Density-matrix bounds for cyanoacetylene (HCCCN) as C1–C2–C3 bends, (4e, 4o)

The model geometry is linear, with these bond lengths in Å: C1–C2 1.20; C2–C3 1.37; C3–N 1.15; C1–H 1.05. From there the angle C1–C2–C3 is set to θ = 90°, 105°, 120°, 135°, 150°, 165° and 180°, the two arms turning rigidly. At each point H is the Coulomb Hamiltonian of 4 electrons in the 4 natural orbitals of a ¹A′ CASSCF/cc-pVDZ solution, with 11 inner orbitals (11 a′) kept full. This finite model is defined by its integrals in double precision, and its lower bounds say nothing about the continuum.

Orbitals at 165° (Cs labels; main atomic weights):
1 (a″): π(C–C, C–N); C2 2p 33%, C3 2p 30%, C1 2p 19%
2 (a″): π(C1–C2, C3–N); C2/C3 2p 36%, N 2p 35%
3 (a″): π*(C1–C2, C3–N); C1 2p 32%, N 2p 31%, C3 2p 21%
4 (a″): π*(C–C, C–N); C2 2p 33%, C3 2p 31%, C1 2p 20%

E(θ) is H's lowest singlet eigenvalue, in millihartree (mEh) from −168.557 hartree. The correlation energy will mean its depth below the restricted Hartree–Fock solution of H that is reached from Φ, the closed-shell determinant of these orbitals with most weight in that state. How do the lower bounds hold up along this path, and do MP2 or coupled cluster fall below them?

Energy bounds are rounded outwards (lower ones down, upper ones up), and MP2, CCSD and CCSD(T) energies towards E. The bounds' gaps, and the percentages that follow, come from the printed numbers, and are rounded up where marked ≤.

⟨H⟩ is linear in the one- and two-electron density matrices (the moments), so its minimum under conditions that every state obeys is a lower bound, here certified in interval arithmetic. The minimizing moments are called the optimum. With annihilators a, occupations n = a†a and their total N, ⟨B†B⟩ ≥ 0 for any linear combination B of monomials aa (D), a†a† (Q) or a†a (G). For aaa (T1) or a†aa (T2), the three-electron terms cancel in ⟨B†B + BB†⟩ ≥ 0. The moments are spin-invariant, and obey the sum rules ⟨X(N − 4)⟩ = ⟨XS_z⟩ = 0 for X = 1 or a†a.

Full CI gives the trial state Ψ (¹A′), which is numerically exact, so the gaps below are the lower bounds' own slack.
θ | natural occupations | weight of Φ | correlation energy | E ≤
90° | 1.96 1.93 0.08 0.04 | 0.94 | 50.0 | 42.403
105° | 1.95 1.93 0.08 0.04 | 0.94 | 51.4 | 15.645
120° | 1.95 1.92 0.08 0.04 | 0.94 | 52.4 | −9.714
135° | 1.95 1.92 0.08 0.04 | 0.94 | 53.0 | −30.065
150° | 1.95 1.92 0.09 0.04 | 0.94 | 53.3 | −44.632
165° | 1.95 1.92 0.09 0.04 | 0.94 | 53.4 | −53.467
180° | 1.95 1.92 0.09 0.04 | 0.94 | 53.4 | −56.508

Lower bounds, with each gap as a share of the correlation energy:
θ | DQ | DQG | DQG+T1 | DQG+T1+T2
90° | 23.41 (38%) | 41.397 (2.0%) | 42.391 (0.024%) | 42.402 (≤ 0.0020%)
105° | −5.3 (41%) | 14.622 (2.0%) | 15.632 (0.025%) | 15.644 (≤ 0.0020%)
120° | −32.1 (43%) | −10.766 (2.0%) | −9.727 (0.025%) | −9.715 (≤ 0.0020%)
135° | −53.5 (44%) | −31.148 (2.0%) | −30.080 (0.028%) | −30.066 (≤ 0.0019%)
150° | −68.8 (45%) | −45.744 (2.1%) | −44.648 (0.030%) | −44.633 (≤ 0.0019%)
165° | −78.1 (46%) | −54.599 (2.1%) | −53.483 (0.030%) | −53.468 (≤ 0.0019%)
180° | −81.3 (46%) | −57.648 (2.1%) | −56.525 (0.032%) | −56.509 (≤ 0.0019%)
mean seconds | 0.01 | 0.02 | 0.02 | 0.06

Next is the DQG optimum, uncertified. An eigenvalue is the least value of a condition's mean square over B with coefficients of norm 1 (– if above −10⁻⁵).
θ | DQG gap | largest difference from Ψ's occupations | T1 eigenvalue | T2 eigenvalue | gap closed by T1
90° | 1.006 | 0.0023 | −0.0040 | −0.0068 | 99%
105° | 1.023 | 0.0030 | −0.0045 | −0.0075 | 99%
120° | 1.052 | 0.0033 | −0.0046 | −0.0077 | 99%
135° | 1.083 | 0.0035 | −0.0047 | −0.0079 | 99%
150° | 1.112 | 0.0035 | −0.0048 | −0.0080 | 99%
165° | 1.132 | 0.0036 | −0.0048 | −0.0081 | 99%
180° | 1.140 | 0.0036 | −0.0048 | −0.0081 | 99%

At 90°, Ψ has the leading weights |2200⟩ 0.943, |1111⟩ 0.021, |2020⟩ 0.020 (digits are occupations of that point's natural orbitals, in order). The DQG optimum violates T1, for example on orbitals 1 [π(C–C, C–N)], 2 [π(C1–C2, C3–N)] and 3 [π*(C1–C2, C3–N)]. Take B₁ = a₃↑a₂↓a₁↑ and B₂ = a₃↓a₂↑a₁↑ (braces are anticommutators).
rounded mean of | Ψ | DQG
{B₁†, B₁} = n₁↑n₂↓n₃↑ + (1−n₁↑)(1−n₂↓)(1−n₃↑) = 1 − n₁↑ − n₂↓ − n₃↑ + n₁↑n₂↓ + n₁↑n₃↑ + n₂↓n₃↑ | 0.0084 | 0.0026
{B₂†, B₂} = n₁↑n₂↑n₃↓ + (1−n₁↑)(1−n₂↑)(1−n₃↓) | 0.0005 | 0.0002
{B₁†, B₂} = [n₁↑ + (1−n₁↑)]a†₂↓a†₃↑a₃↓a₂↑ = a†₂↓a†₃↑a₃↓a₂↑ | 0.0020 | 0.0037
In the last column the cross term's size exceeds the Cauchy–Schwarz limit √(0.0026×0.0002) = 0.0007. For B = B₁ − B₂, ⟨B†B + BB†⟩ = 0.0026 + 0.0002 − 2×0.0037 = −0.0046, against 0.0049 in Ψ. Alone, this 2×2 block gives E ≥ 41.591, closing 19% of the gap.

At 165°, Ψ has the leading weights |2200⟩ 0.937, |1111⟩ 0.026, |2020⟩ 0.022. The DQG optimum violates T1, for example on orbitals 1 [π(C–C, C–N)], 2 [π(C1–C2, C3–N)] and 4 [π*(C–C, C–N)]. Take B₁ = a₄↑a₂↑a₁↓ and B₂ = a₄↓a₂↑a₁↑.
rounded mean of | Ψ | DQG
{B₁†, B₁} = n₁↓n₂↑n₄↑ + (1−n₁↓)(1−n₂↑)(1−n₄↑) = 1 − n₁↓ − n₂↑ − n₄↑ + n₁↓n₂↑ + n₁↓n₄↑ + n₂↑n₄↑ | 0.0091 | 0.0026
{B₂†, B₂} = n₁↑n₂↑n₄↓ + (1−n₁↑)(1−n₂↑)(1−n₄↓) | 0.0009 | 0.0001
{B₁†, B₂} = [n₂↑ + (1−n₂↑)]a†₁↓a†₄↑a₄↓a₁↑ = a†₁↓a†₄↑a₄↓a₁↑ | 0.0028 | 0.0045
In the last column the cross term's size exceeds the Cauchy–Schwarz limit √(0.0026×0.0001) = 0.0005. For B = B₁ − B₂, ⟨B†B + BB†⟩ = 0.0026 + 0.0001 − 2×0.0045 = −0.0063, against 0.0044 in Ψ. Alone, this 2×2 block gives E ≥ −54.104, closing 44% of the gap.

At 180°, where the DQG gap is largest in mEh, Ψ has the leading weights |2200⟩ 0.937, |1111⟩ 0.026, |2020⟩ 0.022. The DQG optimum violates T1, for example on orbitals 1 [π(C–C, C–N)], 2 [π(C1–C2, C3–N)] and 4 [π*(C–C, C–N)]. Take B₁ = a₄↑a₂↑a₁↓ and B₂ = a₄↓a₂↑a₁↑.
rounded mean of | Ψ | DQG
{B₁†, B₁} = n₁↓n₂↑n₄↑ + (1−n₁↓)(1−n₂↑)(1−n₄↑) = 1 − n₁↓ − n₂↑ − n₄↑ + n₁↓n₂↑ + n₁↓n₄↑ + n₂↑n₄↑ | 0.0091 | 0.0026
{B₂†, B₂} = n₁↑n₂↑n₄↓ + (1−n₁↑)(1−n₂↑)(1−n₄↓) | 0.0009 | 0.0001
{B₁†, B₂} = [n₂↑ + (1−n₂↑)]a†₁↓a†₄↑a₄↓a₁↑ = a†₁↓a†₄↑a₄↓a₁↑ | 0.0029 | 0.0045
For B = B₁ − B₂, the last column gives ⟨B†B + BB†⟩ = 0.0026 + 0.0001 − 2×0.0045 = −0.0063, against 0.0042 in Ψ. Alone, this 2×2 block gives E ≥ −57.150, closing 44% of the gap.

MP2, CCSD (iterated from the CISD amplitudes) and CCSD(T) are floating-point values for the same H, on the restricted Hartree–Fock solution that Φ relaxes to.
θ | HOMO–LUMO gap (hartree) | MP2 | CCSD | CCSD(T)
90° | 0.62 | 64.1 | 42.512 | 42.437
105° | 0.61 | 38.0 | 15.746 | 15.673
120° | 0.60 | 13.1 | −9.610 | −9.684
135° | 0.60 | −7.0 | −29.957 | −30.034
150° | 0.59 | −21.5 | −44.522 | −44.600
165° | 0.59 | −30.3 | −53.356 | −53.434
180° | 0.59 | −33.3 | −56.397 | −56.476
All the values shown lie above the upper bounds, and so above E.

One point's lower bound and another's upper bound enclose E(90°) − E(180°), which the trial energies put at 98.911.
conditions | at least | at most | width over that
DQG | 41.397 − (−56.508) = 97.905 | 42.403 − (−57.648) = 100.051 | 2.2%
DQG+T1 | 42.391 − (−56.508) = 98.899 | 42.403 − (−56.525) = 98.928 | 0.029%
DQG+T1+T2 | 42.402 − (−56.508) = 98.91 | 42.403 − (−56.509) = 98.912 | 0.0020%
DQG proves that 180° is the lowest of these points in this orbital space, whereas DQ cannot rule out 150° or 165°.